Sobolev-type inequalities for a Coulomb-plus-cubic potential in three dimensions

(a) A particle in three dimensions has H = −∇² + V with V = r³ − 16/r (ħ²/2m = 1). E₀ is its lowest energy with angular momentum ℓ = 1. Bound E₀ from below by integrals over the classically allowed region.
(b) As in (a), with ℓ = 2.

Bounds are rounded outwards (lower ones down, upper ones up), and integrals are rounded up. Gaps and percentages come from the rounded numbers as printed.

(a) Writing ψ = rYf(r), with Y a spherical harmonic, makes f a radial function in 5 dimensions, with ∇²f = f″ + 4f′/r and weight r⁴.

On the line, a well −v binds with energy at most κ², where κ^(2p − 1) = Cₚ∫vᵖ, C₁ = 1/2, C₂ = 3/16 and C₃ = 5/36 (Keller's sharp form of Sobolev's inequality). In the variable ln r, H ≥ μ says that the well r²(μ − V) binds with κ ≤ 3/2. V increases, so for μ = V(R) it is enough that Cₚ∫r^(2p − 1)(μ − V)ᵖ dr over (0, R) is at most (3/2)^(2p − 1).

With r = Rs, μ − V = a(1 − s³) + b(1/s − 1), where a = R³ and b = 16/R. Let Iₚ = ∫r^(2p − 1)(μ − V)ᵖ over (0, R).

I₁ = R²(3a/10 + b/2) = 3R⁵/10 + 8R. At R = 0.35, with each term rounded up, that is at most 0.002 + 2.8 = 2.802, within the allowed 3, so E₀ ≥ 0.35³ − 16/0.35 > −45.672.

I₂ = R⁴(9a²/140 + 5ab/42 + b²/12) = 9R¹⁰/140 + 40R⁶/21 + 64R²/3. At R = 0.89, with each term rounded up, that is at most 0.03 + 0.95 + 16.9 = 17.88, within the allowed 18, so E₀ ≥ 0.89³ − 16/0.89 > −17.273.

I₃ = R⁶(a³/60 + 13a²b/330 + 4ab²/105 + b³/60) = R¹⁵/60 + 104R¹¹/165 + 1024R⁷/105 + 1024R³/15. At R = 0.89, with each term rounded up, that is at most 0.01 + 0.18 + 4.32 + 48.13 = 52.64, within the allowed 2187/40, so E₀ ≥ 0.89³ − 16/0.89 > −17.273.

Upper bound. The mean energy of any trial state is at least E₀. The state f = e^(−ar) has ⟨rⁿ⁺¹⟩/⟨rⁿ⟩ = (n + 5)/(2a), and kinetic energy a². So ⟨H⟩ = a² + 105/(4a³) − 8a, which has a minimum near a = 4.13, and a = 17/4 gives E₀ ≤ 289/16 + 1680/4913 − 34 < −15.595.

So −17.273 ≤ E₀ ≤ −15.595, a gap of 9.9% of the kinetic energy (17.0). Numerically (uncertified) E₀ ≈ −15.6238. On the same scale the lower bounds −45.672, −17.273 and −17.273 miss it by 177%, 9.7% and 9.7%, and the upper by 0.17%.

(b) Writing ψ = r²Yf(r), with Y a spherical harmonic, makes f a radial function in 7 dimensions, with ∇²f = f″ + 6f′/r and weight r⁶.

In the variable ln r, H ≥ μ says that the well r²(μ − V) binds with κ ≤ 5/2. V increases, so for μ = V(R) it is enough that Cₚ∫r^(2p − 1)(μ − V)ᵖ dr over (0, R) is at most (5/2)^(2p − 1).

With r = Rs, μ − V = a(1 − s³) + b(1/s − 1), where a = R³ and b = 16/R.

I₁ = R²(3a/10 + b/2) = 3R⁵/10 + 8R. At R = 0.6, with each term rounded up, that is at most 0.024 + 4.8 = 4.824, within the allowed 5, so E₀ ≥ 0.6³ − 16/0.6 = −9919/375 > −26.46.

I₂ = R⁴(9a²/140 + 5ab/42 + b²/12) = 9R¹⁰/140 + 40R⁶/21 + 64R²/3. At R = 1.55, with each term rounded up, that is at most 5.15 + 26.42 + 51.26 = 82.83, within the allowed 250/3, so E₀ ≥ 1.55³ − 16/1.55 > −6.60.

I₃ = R⁶(a³/60 + 13a²b/330 + 4ab²/105 + b³/60) = R¹⁵/60 + 104R¹¹/165 + 1024R⁷/105 + 1024R³/15. At R = 1.61, with each term rounded up, that is at most 21.1 + 118.8 + 273.5 + 284.9 = 698.3, within the allowed 5625/8, so E₀ ≥ 1.61³ − 16/1.61 > −5.77.

Upper bound. The state f = e^(−ar) has ⟨rⁿ⁺¹⟩/⟨rⁿ⟩ = (n + 7)/(2a), and kinetic energy a². So ⟨H⟩ = a² + 63/a³ − 16a/3, which has a minimum near a = 3.39, and a = 7/2 gives E₀ ≤ 49/4 + 72/49 − 56/3 = −2909/588 < −4.94.

So −5.77 ≤ E₀ ≤ −4.94, a gap of 7.5% of the kinetic energy (11.0). Numerically (uncertified) E₀ ≈ −5.149. On the same scale the lower bounds −26.46, −6.60 and −5.77 miss it by 194%, 13% and 5.6%, and the upper by 1.9%.